Freezing one spin at a time: a lower bound for benzophenone in the Hubbard model

The molecule is C₁₃H₁₀O, with the SMILES O=C(c1ccccc1)c1ccccc1. Its 14 heavy atoms, numbered in that order, have one π orbital each, and the 15 bonds are 1–2–…–8, 9–10–11–12–13–14, 2–9, 3–8 and 9–14. The Hamiltonian is H = −t Σ hᵢⱼ + Σ εᵢnᵢ + U Σ nᵢ↑nᵢ↓, where hᵢⱼ = Σσ (c†ᵢσ cⱼσ + h.c.) hops along a bond. Here t = 1 and U = 6, so energies are in units of t. The site energy εᵢ is −1 on oxygen 1, and 0 elsewhere.

We bound E₀, the lowest energy of this finite lattice model with 14 π electrons, from below using only 14×14 matrices.

Bounds are rounded outwards (lower ones down, upper ones up), unless marked “about”. Gaps and percentages come from the printed numbers.

The Hückel levels are −2.375, −2, −1.689, −1 (four times), 0.294, 1 (three times), 1.487, 2 and 2.283, so 14 free electrons close a shell below a gap of 1.294. Minimizing the one-body part and the interaction separately gives about −20.13. From above, the best determinant found, which breaks spin symmetry with |n↑ − n↓| up to 0.94, gives −5.841 and a matrix-product state of bond dimension 200 gives E₀ ≤ −7.347, a correlation energy of 1.506.

Every multiplet has a state with seven electrons of each spin. Write H = H↑ + H↓, where H↑ has the up spins' one-body terms and half of the interaction. The down electrons don't move in H↑ (a Falicov–Kimball model), so its minimum is found by freezing them on seven atoms, raising those by 3, and filling the lowest seven levels. H↓ has the same minimum. There are 3,432 patterns, in 648 symmetry classes, and all were bounded in interval arithmetic in 0.06 s. These are the lowest eight and the highest two. A bond is cut if just one of its ends holds a frozen electron.

frozen on | equivalent patterns | bonds cut | moving electrons there | energy ≥
{2, 4, 6, 8, 10, 12, 14} | 1 | 15 | 0.84 | −4.8579
{2, 4, 6, 8, 9, 11, 13} | 2 | 14 | 0.84 | −4.7083
{2, 3, 5, 7, 9, 11, 13} | 1 | 13 | 0.84 | −4.5326
{2, 4, 6, 8, 10, 12, 13} | 4 | 13 | 0.85 | −4.5205
{2, 4, 6, 8, 10, 11, 13} | 4 | 13 | 0.84 | −4.5110
{2, 4, 6, 8, 10, 11, 14} | 4 | 13 | 0.84 | −4.4932
{2, 4, 6, 7, 9, 11, 13} | 4 | 12 | 0.86 | −4.3786
{2, 4, 5, 7, 9, 11, 13} | 4 | 12 | 0.85 | −4.3668
{1, 3, 4, 5, 6, 7, 8} | 2 | 2 | 1.22 | −1.7480
{1, 2, 3, 4, 5, 6, 7} | 4 | 3 | 1.22 | −1.6973

With {2, 4, 6, 8, 10, 12, 14} frozen, the filled levels are −1.457, −1 (twice), −0.492 and −0.303 (three times), and the next is 3.083. No pattern cuts more than its 15 bonds. Before rounding, the filled levels add up to the table's first energy, so E₀ ≥ 2×(−4.8579) = −9.7158. That closes 81% of the distance from −20.13 to the upper bound and leaves 157% of the correlation energy.

Nothing yet makes the frozen and the moving electrons share one density, as the two spins do at Sᶻ = 0 in any multiplet. Adding Σ wᵢ(nᵢ↑ − nᵢ↓) to H↑ and subtracting it from H↓ leaves H unchanged, and keeps the halves mirror images. A moving electron now pays wᵢ and a frozen one −wᵢ. The table gives mean densities per spin and atom for the pattern above, each rounded on its own, and tuned values of w, with w₁ = 0.

equivalent atoms | frozen | moving | trial state | w
1 | 0 | 0.96 | 0.52 | 0
2 | 1 | 0.13 | 0.49 | −0.6
3, 9 | 0 | 0.85 | 0.50 | −0.65
4, 8, 10, 14 | 1 | 0.12 | 0.50 | −0.63
5, 7, 11, 13 | 0 | 0.88 | 0.50 | −0.65
6, 12 | 1 | 0.12 | 0.50 | −0.62

lowest patterns now | bonds cut | filled levels' sum ≥ | Σw over the pattern | energy ≥
{1, 3, 5, 7, 9, 11, 13} | 15 | −8.3194 | −3.9 | −4.4194
{1, 4, 6, 8, 9, 11, 13} | 14 | −8.2419 | −3.83 | −4.4119
{2, 4, 6, 8, 10, 12, 14} | 15 | −8.7652 | −4.36 | −4.4052
{1, 4, 6, 8, 10, 12, 14} | 13 | −8.1498 | −3.76 | −4.3898
{1, 3, 5, 7, 9, 10, 12} | 13 | −8.0100 | −3.85 | −4.1600
{1, 4, 6, 8, 9, 10, 12} | 12 | −7.9369 | −3.78 | −4.1569

So E₀ ≥ 2×(−4.4194) = −8.8388, and the gap shrinks by 37%, to 99% of the correlation energy. For other U and electron numbers N the same steps give:

U | N | a lowest pattern at w = 0 | bonds cut | E₀ ≥ | with tuned w | E₀ ≤ (determinant)
−4 | 14 | {1, 3, 5, 7, 9, 11, 13} | 15 | −39.787 | −39.281 | −36.880
0.5 | 14 | {2, 4, 6, 8, 10, 12, 14} | 15 | −18.614 | −18.434 | −18.330
2 | 14 | {2, 4, 6, 8, 10, 12, 14} | 15 | −14.995 | −14.362 | −12.995
4 | 14 | {2, 4, 6, 8, 10, 12, 14} | 15 | −11.787 | −10.988 | −7.997
8 | 14 | {2, 4, 6, 8, 10, 12, 14} | 15 | −8.308 | −7.402 | −4.681
16 | 14 | {2, 4, 6, 8, 10, 12, 14} | 15 | −5.543 | −4.584 | −2.866
6 | 12 | {2, 4, 5, 7, 8, 10} | 9 | −11.943 | −11.164 | −7.619
6 | 16 | {3, 5, 6, 7, 9, 11, 12, 13} | 10 | −0.503 | 0.598 | 3.983